A four-state model of the dipole moment μ_z of the methaniminium ion, bounded by hand

The methaniminium ion, H₂CNH₂⁺, has the twofold axis z pointing from C to N, and its two ends twisted by τ from the planar (yz) form. It has C–H = 1.10 Å, C–N = 1.28 Å, N–H′ = 1.03 Å, ∠HCN = 120°, ∠H′NC = 122° and τ = 0°. Take the Coulomb Hamiltonian Ĥ of 8 electrons (8 more are frozen) in 8 orbitals: 1b₂² 5a₁² 2b₂² 1b₁² of Hartree–Fock (RHF) in cc-pVDZ, and the lowest 4 of the 6 virtual combinations closest to the STO-3G space. A is the dipole moment μ_z, Σqz over all charges q, about the centre of nuclear charge (in D).

Keep only the RHF determinant Φ and the normalized parts 1b₁² → 2b₁² of ĤΦ, 1b₁ → 2b₁ of AΦ and 1b₂² → 3b₂² of ĤΦ. In that order, rounding defines a finite model. With rows separated by semicolons, the energy above Φ's, in 0.01 Eh, is
H = [0, 13, 0, 8; 13, 88, 18, 0; 0, 18, 50, 0; 8, 0, 0, 188],
and A = 0.082 + 0.1B, with
B = [0, 0, 38, 0; 0, 58, 38, 0; 38, 38, 29, 0; 0, 0, 0, 18].
Enclose ⟨B⟩ in the lowest eigenvector ψ of H, whose eigenvalue is E₀. Bounds are rounded outwards.

The bounds on s² and 2sΔ, and the second proof's energy U, are rounded up before they are used. Widths and the percentage come from the printed numbers.

Without its first row and column, H has Gershgorin discs that start at 88 − 18 = 70, 50 − 18 = 32 and 188. By interlacing, its second eigenvalue is at least β = 32. The discs of B give −47 ≤ B ≤ 105. A trial vector with mean energy U and variance σ² is within an angle of ψ whose sine s obeys s² ≤ σ²/(σ² + (β − U)²). If B has mean b and variance Δ² in it, splitting ψ along and across it gives b − 2sΔ − s²(b + 47) ≤ ⟨B⟩ ≤ b + 2sΔ + s²(105 − b).

Φ itself has U = b = 0, σ² = 13² + 8² = 233 and Δ² = 38² = 1444. So s² ≤ 233/(233 + 32²) ≈ 0.186, 2sΔ ≤ 32.8, and ⟨B⟩ lies in [−42, 53].

First-order perturbation theory gives (1, −13/88, 0/50, −8/188), and 20 times that rounds to v = (20, −3, 0, −1). Then v·v = 410, Hv = (−47, −4, −54, −28) and Bv = (0, −174, 646, −18), so U = −900/410 ≈ −2.19512, σ² = 5925/410 − U² ≈ 9.6327, b = 540/410 ≈ 1.317 and Δ² = 447916/410 − b² ≈ 1091. So s² ≤ 9.6327/(9.6327 + 34.195²) ≈ 0.00818, 2sΔ ≤ 5.98, and ⟨B⟩ lies in [−6, 9].

Correcting each entry but the first by its residual over H_ii − U gives (20, −3 + 10.6/90.2, 54/52.2, −1 + 30.2/190.2), and 5 times that rounds to v = (100, −14, 5, −4). Then v·v = 10237, Hv = (−214, 158, −2, 48) and Bv = (190, −622, 3413, −72), so U = −23814/10237 ≈ −2.32627, σ² = 73068/10237 − U² ≈ 1.7261, b = 45061/10237 ≈ 4.402 and Δ² = 12076737/10237 − b² ≈ 1160. So s² ≤ 1.7261/(1.7261 + 34.326²) ≈ 0.00147, 2sΔ ≤ 2.62, and ⟨B⟩ lies in [1.7, 7.2].

A second proof needs no gap. If H + λB − L is positive, its mean in ψ gives λ⟨B⟩ ≥ L − E₀ ≥ L − U, with U = −2.326 from the last v. Each L is just under the lowest eigenvalue of H + λB, found numerically, at the best of 12 round λ of each sign. For λ = 0.02 and L = −2.259 that matrix is [2.259, 13, 0.76, 8; 13, 91.419, 18.76, 0; 0.76, 18.76, 52.839, 0; 8, 0, 0, 190.619]. Eliminating from the last row up, exactly but shown rounded, leaves [1.9233, 13, 0.76; 13, 91.419, 18.76; 0.76, 18.76, 52.839], then [1.9123, 12.7302; 12.7302, 84.7584], and finally 1.9123 − 12.7302²/84.7584 ≈ 0.0003. All pivots are positive, so ⟨B⟩ ≥ (−2.259 + 2.326)/0.02 = 3.35.

For λ = −0.02 and L = −2.45 that matrix is [2.45, 13, −0.76, 8; 13, 89.29, 17.24, 0; −0.76, 17.24, 51.87, 0; 8, 0, 0, 190.09]. Eliminating from the last row up, exactly but shown rounded, leaves [2.1133, 13, −0.76; 13, 89.29, 17.24; −0.76, 17.24, 51.87], then [2.1022, 13.2526; 13.2526, 83.56], and finally 2.1022 − 13.2526²/83.56 ≈ 0.0003. All pivots are positive, so ⟨B⟩ ≤ (−2.45 + 2.326)/(−0.02) = 6.2.

The second proof's interval is 1.9 times narrower than the first proof's best. Together they put ⟨B⟩ in [3.35, 6.2], and this model's ⟨A⟩ in [0.417, 0.702] D. Diagonalization (uncertified) gives E₀ = −2.344, a second eigenvalue of 43.3 against β = 32, and ⟨B⟩ = 4.775, of whose size the width is 60%. With all ¹A₁ states of these orbitals, ⟨A⟩ would be 0.55; the bounds cover neither the truncation nor the rounding.